Sums of squares for a spin-½ chain with XZX, XX, XZ and ZZ terms

Each site n ∈ ℤ has a spin ½, with Pauli matrices Xₙ, Yₙ, Zₙ, and

H = Σₙ [−XₙZₙ₊₁Xₙ₊₂ + XₙXₙ₊₁ − 1.5 XₙZₙ₊₁ + 1.5 ZₙZₙ₊₁].

Bound the ground-state energy per site, e, by writing H as a constant plus squares.

Bounds are rounded outwards (lower ones down, upper ones up), but values after ≈ are rounded to the nearest. Gaps come from the printed numbers.

Term by term, e ≥ −5. Anticommuting terms do better: (−1.5X₁Z₂ + 1.5Z₁Z₂ − X₂Z₃X₄ + X₂X₃)² = 6.5, so e ≥ −√6.5 ≥ −2.550.

A square A†A has a nonnegative mean, and a Pauli string's lies in [−1, 1]. Write ≃ for equality once summed over translates.
A = 1 − X₁ − X₂ + X₁X₂ has A†A = 4 − 4X₁ − 4X₂ + 4X₁X₂ ≃ 4 − 8X₁ + 4X₁X₂.
B = 8 − 3X₁Z₂ + 5Z₁Z₂ + 3X₂X₃ − 2X₂Z₃ − 3X₂Z₃X₄ has B†B = 120 + 12X₄ − 48X₁Z₂ + 80Z₁Z₂ + 48X₂X₃ − 32X₂Z₃ − 48X₂Z₃X₄ ≃ 120 + 12X₁ + 48X₁X₂ − 80X₁Z₂ + 80Z₁Z₂ − 48X₁Z₂X₃.
The summand of H is then ≃ 0.025 A†A + 0.01875 B†B − 2.35 − 0.025 X₁ − 0.1 X₁Z₂X₃, so e ≥ −2.35 − 0.025 − 0.1 = −2.475.

A better choice:
C = 4 + iY₂ − X₃ − X₁Z₂ + 2Z₁Z₂ + 2X₂X₃ − 2X₂Z₃ − 2X₂Z₃X₄ has C†C = 35 − 4X₂ − 8X₃ + 8X₄ − 2X₁X₂ − 8X₁Z₂ + 4Z₁X₂ + 16Z₁Z₂ + 16X₂X₃ − 16X₂Z₃ − 4Z₂X₃ + 4Z₂Z₃ + 2X₁Z₂X₃ − 4Z₁Z₂X₃ − 16X₂Z₃X₄ + 4Z₂Z₃X₄ ≃ 35 − 4X₁ + 14X₁X₂ − 24X₁Z₂ + 20Z₁Z₂ − 14X₁Z₂X₃.
D = 5 − 2X₁Z₂ + 3Z₁Z₂ + 2X₂X₃ − X₂Z₃ − 2X₂Z₃X₄ has D†D = 47 + 4X₄ − 20X₁Z₂ + 30Z₁Z₂ + 20X₂X₃ − 10X₂Z₃ − 20X₂Z₃X₄ ≃ 47 + 4X₁ + 20X₁X₂ − 30X₁Z₂ + 30Z₁Z₂ − 20X₁Z₂X₃.
E = 5 − X₂ − X₁Z₂ + 3Z₁Z₂ + 2X₂X₃ − X₂Z₃ − 2X₁Z₂X₃ has E†E = 45 − 10X₂ + 2Z₃ − 10X₁Z₂ + 30Z₁Z₂ + 20X₂X₃ − 10X₂Z₃ + 4X₁Y₂Y₃ − 20X₁Z₂X₃ ≃ 45 − 10X₁ + 2Z₁ + 20X₁X₂ − 20X₁Z₂ + 30Z₁Z₂ + 4X₁Y₂Y₃ − 20X₁Z₂X₃.
The summand of H is then ≃ (1/55) C†C + (7/220) D†D + (3/550) E†E − 523/220 − (3/275) Z₁ + (1/55) Z₁Z₂ − (6/275) X₁Y₂Y₃, so e ≥ −523/220 − 3/275 − 1/55 − 6/275 = −2671/1100 ≈ −2.4282.

Matrix-product states of bond dimension χ give e ≤ −2.196 (χ = 2), −2.2034 (χ = 4) and −2.2035 (χ = 8 to 32). From its unrounded means, the best has ⟨C†C⟩ = 2.9, ⟨D†D⟩ = 3.51 and ⟨E†E⟩ = 4.2. With their weights these contribute 0.053 + 0.112 + 0.023 = 0.188 to its excess of about 0.225 over −2671/1100, and the leftover strings the rest. The best product state found has −2.1334, which puts the correlation energy at about 0.0701. Gaps to −2.2035 below are fractions of that.

A semidefinite program finds the best squares built from all strings, of limited length, in a window of sites, with leftover terms of H bounded by their size:

most factors | most sites spanned | window | strings | e ≥ | gap | time
1 | 1 | 4 | 13 | −3.916 | 24× | 0.02 s
1 | 1 | 12 | 37 | −3.916 | 24× | 0.03 s
2 | 2 | 4 | 40 | −2.328 | 178% | 0.05 s
2 | 2 | 10 | 112 | −2.277 | 105% | 0.5 s
2 | 3 | 6 | 100 | −2.240 | 52% | 0.3 s
3 | 3 | 4 | 112 | −2.327 | 176% | 0.2 s
3 | 3 | 6 | 208 | −2.2105 | 10% | 3 s
2 | 3 | 10 | 184 | −2.236 | 46% | 2 s

So −2.2105 ≤ e ≤ −2.2035. The lower bound comes from the row (3, 3, 6), by a separate certificate that is not printed. The row (2, 3, 6) falls from −2.240 to −2.259 when the squares may not use Xₙ anywhere, −2.255 without ZₙXₙ₊₁, −2.250 without Zₙ, −2.247 without ZₙZₙ₊₁, −2.247 without ZₙZₙ₊₂, −2.246 without XₙYₙ₊₁, −2.246 without XₙZₙ₊₂ and −2.243 without the identity. Other strings, which it uses no more than these, were not tested.

uncertified mean | best row's optimum | trial state
XₙZₙ₊₁Xₙ₊₂ | 0.289 | 0.278
XₙXₙ₊₁ | −0.397 | −0.392
XₙZₙ₊₁ | 0.409 | 0.423
ZₙZₙ₊₁ | −0.607 | −0.598
Xₙ | 0.140 | 0.146
Zₙ | 0.104 | 0.108
XₙYₙ₊₁Yₙ₊₂ | 0.085 | 0.080